An image state outside a dielectric

The image charge is 0.25, and its plane lies β = 8 behind the wall, so v = 0.0625/(z + 8). In atomic units H = −½ d²/dz² + V on the continuum z > 0, with a hard wall at 0 and V = −v. Enclose E, the second level.

Bounds are rounded outwards (lower ones down, upper ones up), and coefficients so as to lower each tangent and raise the parabola. Gaps and percentages come from the printed numbers.

Near 0, v ≈ 0.007813 − (1/1024)z, and far out v ≈ 0.0625/z − 0.5/z². Since V ≥ −0.0625/z, the Coulomb level with one node, n = 2, gives E ≥ −0.0625²/(2·2²) = −1/2048. V is convex in 1/z, so it lies above its tangent at z = 77, −0.0000693 − 0.05129/z. Hence E ≥ −0.0000693 − 0.05129²/(2·2²) ≥ −0.0003982. V is concave in z², so it lies below the parabola −0.0004247 + 0.000000003132z² that touches at z = 210. Its frequency is ω = √0.000000006264, so E ≤ −0.0004247 + 3.5ω ≤ −0.0001476.

Some values, each from the unrounded v:
z | z·v | V | tangent | parabola
4 | 0.0208 | −0.00521 | −0.0129 | −4.25e-4
10 | 0.0347 | −0.00347 | −0.00520 | −4.24e-4
30 | 0.0493 | −0.00164 | −0.00178 | −4.22e-4
70 | 0.0561 | −8.01e-4 | −8.02e-4 | −4.09e-4
100 | 0.0579 | −5.79e-4 | −5.82e-4 | −3.93e-4
200 | 0.0601 | −3.00e-4 | −3.26e-4 | −2.99e-4
300 | 0.0609 | −2.03e-4 | −2.40e-4 | −1.43e-4
700 | 0.0618 | −8.83e-5 | −1.43e-4 | 0.00111

Temple's E ≥ ⟨H⟩ − variance/(ρ − ⟨H⟩) needs a floor ρ under all but two levels. The tangent at z = 160, with n = 3, gives −0.0000178 − 0.05669²/(2·3²) ≥ −0.0001964. That is used as ρ.

Lehmann's and Ritz's bounds from z (1 + αz)exp(−αz), with a geometric sequence of α chosen afresh in each row. The moments (uncertified) are Ritz's, and the variance is that of the mixture with the highest Temple bound. Gaps are relative to the binding at the best upper bound.
functions | first α | ratio | ⟨z⟩ | ⟨v⟩ | variance | lower | upper | gap/binding | seconds, given the α
2 | 0.017 | 3 | 148 | 5.48e-4 | 2.0e-9 | −0.000341 | −0.000324 | 0.052 | 0.009
3 | 0.02 | 2 | 142 | 5.56e-4 | 3.8e-10 | −0.0003307 | −0.0003277 | 0.0091 | 0.01
4 | 0.02 | 2 | 142 | 5.57e-4 | 1.9e-10 | −0.0003291 | −0.0003277 | 0.0043 | 0.01
6 | 0.005 | 2 | 136 | 5.74e-4 | 4.1e-11 | −0.00032888 | −0.00032859 | 8.8e-4 | 0.02
9 | 0.01 | 1.5 | 135 | 5.79e-4 | 3.7e-13 | −0.0003287317 | −0.0003287293 | 7.3e-6 | 0.02
13 | 0.01 | 1.3 | 135 | 5.80e-4 | 1.7e-14 | −0.00032873017 | −0.00032873004 | 4.0e-7 | 0.03

So −0.00032873017 ≤ E ≤ −0.00032873004. Half of the variance comes from z < 55 with two functions, and from z < 17 with 13. Relative to the binding energy, the earlier lower bounds fall short of the best upper one by 49% (Coulomb) and 21% (tangent). The state is bound by about 8.95 meV, 7.1 nm above the wall on average.

Varying β:
β | tangent | parabola | lower | upper
2.8 | −0.0004506 | −0.0001549 | −0.00039996 | −0.00039995
5.6 | −0.0004201 | −0.0001509 | −0.00035546 | −0.00035545
8 | −0.0003982 | −0.0001476 | −0.00032874 | −0.00032873
11.2 | −0.0003733 | −0.0001437 | −0.00030173 | −0.00030171
One more case was skipped as too weakly bound.